Temple and Schur bounds for Mn₄ as a butterfly

All 4 sites are Mn³⁺ (s = 2). H = Σ J Sᵢ·Sⱼ over 5 bonds (model values, cm⁻¹):
J = 5 on 2–4
J = 4 on 1–3, 1–4, 2–3
J = −3 on 1–2
Bound E(S), the lowest energy of total spin S, and find the ground state's spin.

Bounds are rounded outwards (lower ones down, upper ones up), and the squared elements w and the terms of Schur's sum are rounded up. Errors and differences come from the printed numbers.

With S(…) summing spins, H is H₀ = −3 S₁·S₂ + 4 S(1,2)·S(3,4) plus V = S₂·S₄. If S(1,2) and S(3,4) have spins a and b, H₀ has Kambe's levels ε = −3.5 a(a+1) − 2 b(b+1) + 2 S(S+1) + 18. Also S₂·S₄ ≥ −2×(2 + 1) = −6.

By Weyl, a sector's nth level is at least its nth ε − 6; ρ is this bound for n = 2. Its first Kambe state has ⟨H⟩ = η ≥ E, where each bond of V adds J × projection factors × the dot product of the groups it joins. V's squared elements w to other states follow from 6j symbols, and only nonzero ones are listed. Temple gives E ≥ η − Σw/(ρ − η) if η < ρ. The Schur complement gives E ≥ L if L < ρ and Σ w/(ε − 6 − L) ≤ η − L.

S = 0, 5 multiplets: (a, b) = (4, 4) at ε = −92, (3, 3) at −48, (2, 2) at −15, (1, 1) at 7, …
  η = −92 + 1×(1/2)×(1/2)×(−20) = −97, and ρ = −54.
  To (3, 3) at −48: w < 1.286
  Temple: E ≥ −97 − 1.286/43 ≥ −97.0300.
  Schur: L = −97.0299 works, as 1.286/43.0299 ≤ 0.02989 ≤ 0.0299.

S = 1, 12 multiplets: (a, b) = (4, 4) at ε = −88, (4, 3) at −72, (3, 4) at −60, (3, 3) at −44, …
  η = −88 + 1×(1/2)×(1/2)×(−19) = −92.75, and ρ = −78.
  To (4, 3) at −72: w = 5/16 = 0.3125
  To (3, 4) at −60: w = 5/16 = 0.3125
  To (3, 3) at −44: w < 1.206
  Temple: E ≥ −92.75 − 1.831/14.75 ≥ −92.8742.
  Schur: L = −92.811 works, as 0.3125/14.811 + 0.3125/26.811 + 1.206/42.811 ≤ 0.0211 + 0.01166 + 0.02818 = 0.06094 ≤ 0.061.

Diagonalization certifies −97.027965 ≤ E(0) ≤ −97.027964. Errors from that upper end, relative to η − E ≈ −97 + 97.027964 = 0.027964, with Schur and Ritz keeping the lowest Kambe states exactly:
  Weyl: ≥ −98 (3476%)
  Temple: ≥ −97.0300 (7.3%)
  1 state: ≥ −97.0299 (6.9%), ≤ −97 (100%)
  2 states: ≥ −97.027967 (0.011%), ≤ −97.027933 (0.11%)

For other spins Weyl gives E(2) ≥ −86 from (4, 4), E(3) ≥ −74 from (4, 4), E(4) ≥ −58 from (4, 4), and no less for the rest. So S = 0 is lowest, by between −92.811 + 97.027964 = 4.216964 and −92.75 + 97.027965 = 4.277965 cm⁻¹.